Josephson array at offset charge 1/2 on the square lattice: moment bootstrap

On the infinite square lattice, each site has a phase θ and an integer charge n = −i∂/∂θ. A site has 4 neighbours. With ν = n − 1/2 and θ_ij = θ_i − θ_j,
H = ½ Σ ν_i² + 0.2 Σ_⟨ij⟩ ν_i ν_j − (1/8) Σ_⟨ij⟩ cos θ_ij.
Bound the ground-state energy per site, e.

Bounds and proved ranges are rounded outwards (lower ends down, upper ends up). Gaps come from the rounded bounds.

A first lower bound is an uncertainty relation. Let C + iS = (1/8) Σ_j exp i(θ − θ_j) around a site, so that C² + S² ≤ 1/4. For A = ν − i(2)S, A†A ≥ 0 reads ν² ≥ 2C − 4S². Using 2ν_i ν_j ≥ −ν_i² − ν_j², a site's energy is at least 0.1ν² − ½C ≥ 0.4C² − 0.3C − 0.1, so e ≥ −5/32. Using instead ν² ≥ 1/4 and C ≤ 1/2 gives −0.225.

Trial states give the upper bounds 0.0248 from a mean-field product with ⟨n⟩ = 0.01 to 0.99 and |⟨exp iθ⟩| = 0.23; 0.0144 from a product of clusters of 4 sites.

The bootstrap works with the moments of a large periodic lattice's ground state, which stays a ground state when averaged over the space group, complex conjugation, the global phase and (θ, ν) → (−θ, −ν). Let 1 be a neighbour of site 0, and average over the choices. Products are Weyl-ordered. Then
e = ½⟨ν²⟩ + 0.4⟨ν₀ν₁⟩ − ¼⟨cos(θ₀ − θ₁)⟩.
Minimizing this under constraints that the ground state obeys gives a lower bound. For any operators O, the matrix ⟨O†O′⟩ is positive (positivity), and ⟨[H, O]⟩ = 0 (stationarity). As no O can lower the energy, the matrix G(O, O′) = ½⟨O†[H, O′] + O′†[H, O]⟩ is positive too (stability). For example,
G(ν, ν) = ¼⟨cos(θ₀ − θ₁)⟩
G(exp(iθ), exp(iθ)) = 1/2

The first rung is positivity for the operators 1, ν₀, and ν_j and exp ±iθ_0j for the 4 neighbours j of site 0. Later rungs add stationarity and stability, which grow with the moments in use, and these groups of operators (not counting any that the first rung has):
phases (25 operators): exp iθ within three steps
far (32 operators): ν and exp iθ_ij on bonds with an end within one step
two-step (28 operators): exp iθ_ik for two-step paths ijk that contain site 0
doubles (44 operators): exp 2iθ_ij on bonds at site 0, and exp ±i(θ_ji + θ_jk) for paths ijk that contain site 0
kicks (26 operators): exp iθ_i times 1, ν_i, ν_j or exp iθ_ij on the same bonds
currents (16 operators): ν_i exp ±iθ_ij there
integers: ⟨O†N(N − 1)O′⟩ is positive for phase factors O, as N = n₀ or n₀ + n_j is a whole number
Each dual certificate is checked in interval arithmetic. Its residual is controlled by a priori bounds from ⟨ν²⟩ ≤ 4.8, which holds because e is at most the energy of n = 0.

Each row keeps the earlier constraints. Where there was a choice, the first column shows the gap that each candidate would leave, and the best was taken. Gaps to 0.0144 are relative to the best trial state's gain over the state n = 0, which is 0.225 − 0.0144 = 0.2106.
gap if added | added | moments | largest matrix | e ≥ | gap | seconds (other candidates excluded)
– | first rung | 10 | 14 | −0.0722 | 41% | 0.01
phases 41%, far 38%, two-step 34%, doubles 31%, kicks 29%, currents 29%, integers 36%, stationarity 41%, stability 41% | kicks | 29 | 26 | −0.0464 | 29% | 0.02
phases 26%, far 28%, two-step 27%, doubles 29%, currents 29%, integers 26%, stationarity 29%, stability 27% | integers | 53 | 26 | −0.0410 | 26% | 0.04
phases 24%, far 24%, two-step 24%, doubles 26%, currents 26%, stationarity 26%, stability 26% | far | 78 | 46 | −0.0351 | 24% | 0.05
phases 22%, two-step 22%, doubles 23%, currents 21%, stationarity 24%, stability 23% | currents | 86 | 62 | −0.0307 | 21% | 0.08
phases 20%, two-step 20%, doubles 19%, stationarity 20%, stability 21% | doubles | 186 | 106 | −0.0266 | 19% | 0.2
phases 18%, two-step 17%, stationarity 19%, stability 19% | two-step | 330 | 134 | −0.0220 | 17% | 0.4
phases 17%, stationarity 17%, stability 17% | stationarity | 330 | 134 | −0.0217 | 17% | 0.5
phases 17%, stability 17% | phases | 341 | 134 | −0.0214 | 17% | 0.4
– | stability | 825 | 134 | −0.0212 | 17% | 2
The last rung has 48 stationarity equations. Its gap is 21% without integers, 19% without far, 19% without currents, 18% without doubles, 18% without two-step and still 17% without any one of stationarity, kicks, phases or stability.

Some optimal moments of the first and last rungs follow. They are uncertified, and quantities at an optimum use their unrounded values. Extremizing a moment on the last rung, with the energy held below the best trial state's, proves a range for it. A dash marks a first-rung moment that isn't in e.
moment | first rung | last rung | proved range
⟨ν²⟩ | 0.11 | 0.27 | 0.24 to 0.65
⟨cos(θ₀ − θ₁)⟩ | 0.47 | 0.40 | 0.07 to 0.56
⟨ν₀ν₁⟩ | −0.03 | −0.14 | −0.52 to −0.02
⟨cos(2θ₀ − 2θ₁)⟩ | – | 0.01 | −0.19 to 0.22
In all, −0.0212 ≤ e ≤ 0.0144.

With kicks, integers, far, currents and doubles added, at other Josephson couplings:
factor | e ≥ | trial state's e | ⟨ν²⟩
1/4 | 0.0224 | 0.0244 | 0.249 to 0.270
1/2 | 0.012 | 0.023 | 0.24 to 0.36
2 | −0.145 | −0.088 | 0.24 to 1.02
4 | −0.459 | −0.392 | 0.29 to 1.40